Using the spin of an open shell in a 2-RDM bound: 7 electrons in 6 orbitals of TiNH⁻

TiNH⁻. It lies along z. Bond lengths in Å: Ti–N 1.72. We keep 7 electrons in 6 localized ROHF/def2-SVP orbitals of the doublet, and freeze the other 24. Filled in the mean field: 1 = πx(Ti–N), 2 = πy(Ti–N), 3 = s(Ti). Half filled: 4 = dxy(Ti). Empty: 5 = πx*(Ti–N), 6 = πy*(Ti–N).

H = Σ h_pq E_pq + ½ Σ (pq|rs)(E_pq E_rs − δ_qr E_ps), where E_pq = a_p†a_q + b_p†b_q, and a and b annihilate up and down electrons. Our bounds are for this finite model, defined by these rounded integrals, with h_pq = h_qp, (pq|rs) = (qp|rs) = (rs|pq) and all others zero. All energies are in millihartree.
h11 = −2324, h22 = −2324, h33 = −1314, h44 = −2073, h55 = −2078, h66 = −2078, h15 = 60, h26 = 60
(11|11) = 525, (11|22) = 479, (11|33) = 196, (11|44) = 322, (11|55) = 389, (11|66) = 371, (22|22) = 525, (22|33) = 196, (22|44) = 322, (22|55) = 371, (22|66) = 389, (33|33) = 218, (33|44) = 273, (33|55) = 259, (33|66) = 259, (44|44) = 691, (44|55) = 569, (44|66) = 569, (55|55) = 572, (55|66) = 532, (66|66) = 572
(12|12) = 23, (13|13) = 6, (14|14) = 4, (15|15) = 91, (16|16) = 7, (23|23) = 6, (24|24) = 4, (25|25) = 7, (26|26) = 91, (34|34) = 6, (35|35) = 6, (36|36) = 6, (45|45) = 22, (46|46) = 22, (56|56) = 20
(11|15) = −86, (11|26) = −72, (22|15) = −72, (22|26) = −86, (33|15) = 28, (33|26) = 28, (44|15) = 111, (44|26) = 111, (55|15) = 69, (55|26) = 61, (66|15) = 61, (66|26) = 69
(12|16) = −7, (12|25) = −7, (12|34) = 2, (12|56) = 9, (13|24) = 2, (13|46) = 1, (14|23) = 2, (14|45) = 8, (15|26) = 76, (16|25) = 7, (16|34) = 1, (16|56) = 4, (23|45) = 1, (24|46) = 8, (25|34) = 1, (25|56) = 4, (34|56) = 3, (35|46) = 1, (36|45) = 1

How cheaply can we narrow the window on the energy E of the lowest doublet, and how much comes from its spin alone? The variational 2-RDM (two-electron reduced density matrix) lower bound, or bootstrap, is a semidefinite program. Its unknowns are the one- and two-body moments (expectation values), and it minimizes ⟨H⟩ under conditions that the true state meets. The moments that it finds, the minimizer, need not be those of any state. They can be taken real, and averaged over spin rotations and the changes of orbitals' signs that leave H unchanged. For an open shell, averaging over rotations makes the program smaller but the bound weaker. We start with the sum rules ⟨N⟩ = 7, ⟨E_pq N⟩ = 7⟨E_pq⟩ and ⟨S²⟩ = ¾, and with ⟨O†O⟩ ≥ 0 for every O that removes two electrons (the P condition), adds two (Q) or moves one (G). Our plan from the start is to take the state with Sz = S in place of the average over rotations. In the first step we compare that with some cheap conditions, and then we set a target for the gap. At each later step we try further conditions, going on to larger ones, up to a limit, if none gains much. We shortlist them by their results, and from that list keep the cheapest that meets the target, or else the cheapest that gains at least two thirds as much as the best.

For orbital 1, say, α1 = a1†a1, β1 = b1†b1, α1′ = 1 − α1, n1 = E11, m1 = 2 − n1, q1 = n1 − 1, S1 is its spin, and s1 and d1 project on single and double occupation. A configuration lists the number of electrons in each orbital. The upper bound comes from a trial state, here the lowest doublet eigenvector, at −7542.212. Its main configurations, with their weights rounded down, are 222100 92.4%, 112111 2.9%, 022120 1.1%, 202102 1.1%, 122110 0.96%, 212101 0.96%. Numbers are computed in floating point unless they are called proved. Proved bounds are rounded outwards. Unproved energies and gains can be off by 1 in their last digit, as we round them so that they add up. Working uses the printed numbers, an expectation value given without working uses the unrounded moments, and a 0 may be a small number rounded.

Step 1. P, Q and G give −7544.892, which leaves a gap of 2.680. We show a few of the moments, rounded, in units of 10⁻⁴. We mostly pick ones that differ a lot from the trial state's, or that a test below depends on.
moment | meaning | trial state | minimizer
d5 | πx*(Ti–N) doubly occupied | 136 | 186
m2n6 | holes in πy(Ti–N) times electrons in πy*(Ti–N) | 949 | 1077
q4n6 | excess electrons in dxy(Ti) times electrons in πy*(Ti–N) | 0 | −78
S4·S5 | spin correlation of dxy(Ti) and πx*(Ti–N) | 41 | 133
S4·S6 | spin correlation of dxy(Ti) and πy*(Ti–N) | 41 | 133
E51² | a pair from πx(Ti–N) to πx*(Ti–N) | −1973 | −2200
E62² | a pair from πy(Ti–N) to πy*(Ti–N) | −1973 | −2200
Against the trial state, the minimizer changes the terms of H that move no electrons by +3.88. Among the others, it saves most on moving a pair from πx(Ti–N) to πx*(Ti–N) (−2.07), then a pair from πy(Ti–N) to πy*(Ti–N) (−2.07), then an electron from πx(Ti–N) to πx*(Ti–N) (−1.25).

In this step we search separately for inequalities that involve the total spin, and reserve up to two numbered tests for them, even if other kinds of test promise more. To find the other numbered tests, we scan thousands of simple inequalities and equations at the minimizer, and pick a few that it breaks, favouring short ones with a large estimated gain.

(1) While dxy(Ti) holds one electron, the other orbitals have spin 0 or 1, to make ½ in all. Then S4·S = ½(S² + S4² − (S − S4)²) is ¾ or −¼. So S4·S ≤ ¾ s4.
⟨S4·S⟩ = ⟨¾ s4 + S1·S4 + S2·S4 + S3·S4 + S4·S5 + S4·S6⟩ = ¾(9938) + (−122) + (−122) + 0 + 133 + 133 = 7475.5
⟨¾ s4 − S4·S⟩ = ¾(9938) − 7475.5 = −22, which is impossible. The trial state gives 70.

(2) X = α4 + α6 + β6 − α2′ − β2′ − β3′ takes integer values, so X(X − 1) ≥ 0.
⟨½X(X − 1)⟩ = ⟨α2′ + β2′ + β3′ + α2′β2′ + α2′β3′ + β2′β3′ − α2′α4 − β2′α4 − α2′α6 − β2′α6 − α2′β6 − β2′β6 − β3′α4 − β3′α6 − β3′β6 + α4α6 + α4β6 + α6β6⟩ = 360 + 360 + 2 + 163 + 0 + 0 − 209 − 128 − 359 − 179 − 179 − 359 − 1 − 1 − 1 + 213 + 125 + 186 = −7, which is impossible. The trial state gives 2.3. Mixing in 7/9.3 ≈ 75% of the trial state would repair it, so alone it can close at most that much of the gap.

(3) W = 3 S1·S5 − 5 S4·S5 vanishes unless πx*(Ti–N) has an unpaired electron. If only orbital 1 has one too, W ≥ −9/4, and if only 4 has, W ≥ −5/4. If both have, W is −½ in the quartet and −3 or 4 in the doublets. So W ≥ −3 s5.
⟨3 s5 + 3 S1·S5 − 5 S4·S5⟩ = 3(380) + 3(−271) − 5(133) = −338, which is impossible. The trial state gives 215. So alone it can close at most 338/553 ≈ 61% of the gap.

Erdahl's T1 condition is ⟨O†O + OO†⟩ ≥ 0 for any sum O of products of three annihilators. The three-body terms cancel. T2 is like T1, but for products of a creator followed by two annihilators. T2′ extends T2 by letting each of its two squares add its own single annihilators, on any of the same orbitals, to O. Braces limit O to some orbitals. Three sets in braces give the orbitals for each of O's three factors. We can ask that a few orbitals have a positive reduced density matrix, with only the electron numbers and spins that the other orbitals can complete. Its higher moments are new unknowns, shared with any other condition on those orbitals.
A condition's cost is its number of Lagrange multipliers: one for an equation or inequality, and r(r + 1)/2 for each spin block with r rows, which makes 2034 for P, Q and G. Its least eigenvalue is that of its matrix at the current minimizer, in the moments' units, with a row for each distinct product of operators. Its gain is the rise in the bound when we add it and solve again. A density matrix has a row for each allowed state. Higher moments are chosen to make the least eigenvalue as large as possible, even where kept conditions share them.
Instead of averaging over rotations, we can take the member |ψ⟩ of the multiplet with Sz = S. Its up and down moments are then separate unknowns, the sum rules say that N↑ − 4, N↓ − 3 and S₊ = Σ a_p†b_p annihilate it, and each block has one change in Sz instead of one spin.
To search for good orbitals for a type of condition, we estimate the gains of many choices, solve with up to three of the most promising, and list the best. Other candidates may just take the orbitals of a numbered test. In all we solve with 16 conditions, and list 9.
condition | cost | least eigenvalue | gain
(2) alone | 1 | – | 0.067
(3) alone | 1 | – | 0.170
(1) for every choice of orbitals | 6 | – | 0.045
density matrix of {1,4,5} | 104 | −10 | 0.934
T1 on {4}{1,2,6}{1,5,6} | 126 | −96 | 1.714
T2′ on {2,6}†{4}{1,5} | 181 | −105 | 1.461
T1 on {2,4,5,6} | 220 | −98 | 0.904
T2 on {2,4,6} | 423 | −125 | 0.816
P, Q and G for Sz = S | 5772 | – | 2.068
Taking Sz = S gains most in this table, but we put a low cap on the others' cost. Adding all of T1 instead would gain 2.010 at a cost of 2695. As planned, we take Sz = S from now on, and the gap falls to 0.612. We set a target of 0.05.

Step 2. The unit is now 10⁻⁵.
moment | meaning | trial state | minimizer
m2q4 | holes in πy(Ti–N) times excess electrons in dxy(Ti) | 1 | −99
q4n6 | excess electrons in dxy(Ti) times electrons in πy*(Ti–N) | 0 | −106
α4 − β4 | spin density of dxy(Ti) | 99063 | 98950
α5 − β5 | spin density of πx*(Ti–N) | 1015 | 1107
S1·S2 | spin correlation of πx(Ti–N) and πy(Ti–N) | −247 | −329

(4) X = α4 + β4 + α6 − 1 takes integer values, so X(X − 1) ≥ 0.
⟨½X(X − 1)⟩ = ⟨1 − α4 − β4 − α6 + α4β4 + α4α6 + β4α6⟩ = 100000 − 99471 − 521 − 4041 + 0 + 3718 + 267 = −48, which is impossible. The trial state gives 1.

(5) In a doublet, the spins of πy(Ti–N) and πy*(Ti–N) are correlated equally along every axis, since 3 S2z S6z − S2·S6 has spin 2, which can't couple ½ to ½.
⟨3 S2z S6z − S2·S6⟩ = ⟨−½ α2′α6 + ½ β2′α6 + ½ α2′β6 + a2†b6†b2a6 − ½ β2′β6⟩ = −½(3769) + ½(1685) + ½(1457) + 1750 − ½(2916) = −21.5, which is impossible.

(6) An orbital that is empty or doubly occupied acts as a spin ½ (Anderson's pseudospin), which adding a pair flips. W = ¼[(n2 − 1)(n4 − 1) − (E24² + E42²)] is a product of the pseudospins of πy(Ti–N) and dxy(Ti). It is ¼ or −¾ if neither is singly occupied, and otherwise 0. So W ≤ ¼(1 − s4).
⟨¼(1 − s4) − W⟩ = ⟨½ − ¼ α2′ − ¼ β2′ − ½ α4 − ½ β4 + ¼ α2′α4 + ¼ β2′α4 + ¼ α2′β4 + ¼ β2′β4 + ½ α4β4 + a4†b4†b2a2⟩ = 50000 − ¼(3769) − ¼(3184) − ½(99471) − ½(521) + ¼(3711) + ¼(2869) + ¼(6) + ¼(267) + ½(0) + (−1) = −22, which is impossible. The trial state gives 0.6.

Spin-resolved P, Q and G count only the part of O|ψ⟩ whose spin equals its Sz = M ≥ 0. With O′ = [S₊, O] and O″ = [S₊, O′], its squared norm is ⟨O†O⟩ − ⟨O′†O′⟩/(2M + 2) + ⟨O″†O″⟩/(2(2M + 2)(2M + 3)). The quadrupole sum rules say that all two-body operators of spin 2 have zero expectation in a doublet.
We solve with 26 conditions, and list 12. From a long list like this one we also drop some at random, but never the best of all.
condition | cost | least eigenvalue | gain
(6) alone | 1 | – | 0.005
density matrix of {4,6} | 26 | – | 0.015
(6) for every choice of orbitals | 30 | – | 0.009
(4) for every choice of orbitals | 30 | – | 0.023
T1 on {2,4,6} | 92 | −54 | 0.033
quadrupole sum rules | 120 | – | 0.101
T2′ on {2,4} | 216 | −44 | 0.007
spin-resolved P | 786 | −2.4 | 0.002
spin-resolved Q | 786 | −4.0 | 0.004
T1 on {5,6}{2,4,6}{1,2,5,6} | 1422 | −84 | 0.097
T1 on {1,2,4,5,6} | 2660 | −85 | 0.110
spin-resolved G | 3294 | −55 | 0.085
We keep the quadrupole sum rules, and the gap falls to 0.511.

Step 3. The unit is now 10⁻⁴.
moment | meaning | trial state | minimizer
α1 − β1 | spin density of πx(Ti–N) | −55 | −52
α2 − β2 | spin density of πy(Ti–N) | −55 | −52
S1·S2 | spin correlation of πx(Ti–N) and πy(Ti–N) | −25 | −33
S5·S6 | spin correlation of πx*(Ti–N) and πy*(Ti–N) | −25 | −33
E51² | a pair from πx(Ti–N) to πx*(Ti–N) | −1973 | −2085

We solve with 15 conditions, and list 11.
condition | cost | least eigenvalue | gain
T2′ on {2,4} | 216 | −2.3 | 0.003
T1 on {2,4,5,6} | 620 | −2.6 | 0.009
spin-resolved P | 786 | −0.28 | 0.001
spin-resolved Q | 786 | −0.33 | 0.009
density matrices of {1,2,4}, {1,4,5}, {2,4,5} and {2,4,6} | 872 | – | 0.010
T2′ on {1,2,4} | 1896 | −2.3 | 0.008
T1 on {2,5,6}{1,2,4,6}{1,4,5,6} | 2462 | −3.8 | 0.016
spin-resolved G | 3294 | −1.9 | 0.033
all of T1 | 8610 | −4.1 | 0.044
T2 on {1,4,5,6}†{2,6}{1,2,4,5,6} | 9368 | −5.0 | 0.078
T2 on {1,2,4,5,6}†{2,4,6}{1,2,5,6} | 23240 | −7.1 | 0.268
We keep T2 on {1,2,4,5,6}†{2,4,6}{1,2,5,6}, and the gap falls to 0.243.

Step 4. The unit is now 10⁻⁵.
moment | meaning | trial state | minimizer
m3 | holes in s(Ti) | 21 | 51
m3n6 | holes in s(Ti) times electrons in πy*(Ti–N) | 21 | 81
α2 − β2 | spin density of πy(Ti–N) | −548 | −526
α4 − β4 | spin density of dxy(Ti) | 99063 | 99020
E51E62 | electrons from πx(Ti–N) to πx*(Ti–N) and from πy(Ti–N) to πy*(Ti–N) | −30863 | −31138
Against the trial state, the minimizer changes the terms of H that move no electrons by +0.365. Among the others, it saves most on moving two electrons from πx(Ti–N) and πy(Ti–N) to πx*(Ti–N) and πy*(Ti–N) (−0.402), then a pair from πy(Ti–N) to πy*(Ti–N) (−0.173), then a pair from πx(Ti–N) to πx*(Ti–N) (−0.159).

(7) O = 2 a2†b3† + b2†a3† leads to M = ½, and has O′ = 3 a2†a3† and O″ = 0.
⟨O†O⟩ = ⟨β2′α3′ + 4 α2′β3′ − 4 a2†b3†b2a3⟩ = 11 + 4(4) − 4(2) = 19
⟨O′†O′⟩ = ⟨9 α2′α3′⟩ = 9(9) = 81
So the part with that spin has a squared norm proportional to 3⟨O†O⟩ − ⟨O′†O′⟩ = 3(19) − 81 = −24, which is impossible. The trial state gives 6. So alone it can close at most 24/30 ≈ 80% of the gap.

We solve with 9 conditions, and list 8.
condition | cost | least eigenvalue | gain
(7) alone | 1 | – | 0.001
spin-resolved Q | 786 | −6.1 | 0.017
spin-resolved P | 786 | −2.2 | 0.001
T2 on {1,3,5} | 1422 | −9.9 | 0.006
spin-resolved G | 3294 | −9.9 | 0.020
all of T1 | 8610 | −27 | 0.046
T2 on {1,4,5,6}†{2,6}{1,2,4,5,6} | 9368 | 0.04 | 0.000
T2 on {1,2,3,5,6}†{1,5,6}{1,2,3,6} | 23240 | −40 | 0.089
The last addition has raised the gain of spin-resolved Q from 0.009 to 0.017. We keep T2 on {1,2,3,5,6}†{1,5,6}{1,2,3,6}, and the gap falls to 0.154.

Step 5.
moment | meaning | trial state | minimizer
m3 | holes in s(Ti) | 21 | 47
n6 | electrons in πy*(Ti–N) | 6807 | 6896
α2 − β2 | spin density of πy(Ti–N) | −548 | −523
α4 − β4 | spin density of dxy(Ti) | 99063 | 99030
E51E62 | electrons from πx(Ti–N) to πx*(Ti–N) and from πy(Ti–N) to πy*(Ti–N) | −30863 | −31066

A triangle inequality says that the probabilities of an occupation pattern on three spin orbitals and of its opposite have a nonnegative sum.
We solve with 8 conditions, and list 7.
condition | cost | least eigenvalue | gain
spin-resolved P | 786 | −1.2 | 0.000
spin-resolved Q | 786 | −2.9 | 0.007
all triangle inequalities | 880 | −2.1 | 0.000
T1 on {1,2,3,5,6} | 2660 | −7.7 | 0.003
spin-resolved G | 3294 | −4.9 | 0.007
all of T1 | 8610 | −10 | 0.010
T2′ on {1,2,5,6} | 9912 | −24 | 0.075
We keep T2′ on {1,2,5,6}, and the gap falls to 0.079.

Step 6.
moment | meaning | trial state | minimizer
m3 | holes in s(Ti) | 21 | 32
m3n6 | holes in s(Ti) times electrons in πy*(Ti–N) | 21 | 42
α2 − β2 | spin density of πy(Ti–N) | −548 | −539
α4 − β4 | spin density of dxy(Ti) | 99063 | 99040
E51E62 | electrons from πx(Ti–N) to πx*(Ti–N) and from πy(Ti–N) to πy*(Ti–N) | −30863 | −31005

We solve with 9 conditions, and list 8.
condition | cost | least eigenvalue | gain
spin-resolved Q | 786 | −0.65 | 0.001
spin-resolved P | 786 | −0.11 | 0.000
T2 on {1,4,5} | 1422 | −1.3 | 0.000
spin-resolved G | 3294 | −2.3 | 0.003
all of T1 | 8610 | −8.9 | 0.013
T2′ on {3,4,5,6} | 9912 | −2.6 | 0.002
T2′ on {1,2,4,5,6} | 36960 | −7.5 | 0.032
T2′ on {1,3,4,5,6}†{1,2,3,4}{3,4,5,6} | 51596 | −17 | 0.009
We keep T2′ on {1,2,4,5,6}, and the gap falls to 0.047.

That meets the target. All three spin-resolved conditions and the quadrupole sum rules, in place of our additions, would leave 0.471. Leaving out each addition in turn would lose 0.002, 0.000, 0.000, 0.000 and 0.032. So T2 on {1,2,4,5,6}†{2,4,6}{1,2,5,6}, the costliest that the target can spare, could now be dropped, which would save 23240 and leave a gap of 0.047. For comparison, P, Q and G for Sz = S would leave 0.469 with all of T1 at a cost of 8610, or 0.038 with all of T2′ at a cost of 109632.

For the conditions that we kept, the Lagrange multipliers write H as a constant plus terms with nonnegative expectation values (a sum-of-squares certificate, too long to print). Rounding them and the trial state, checking in exact arithmetic and rounding the result outwards proves −7542.260 ≤ E ≤ −7542.211.
Evaluating the certificate in the trial state shows where the remaining gap is, rounded so as to add up: 0.002 in P, 0.007 in Q, 0.007 in G and 0.031 in T2′ on {1,2,4,5,6}. The other conditions have under 0.001 each.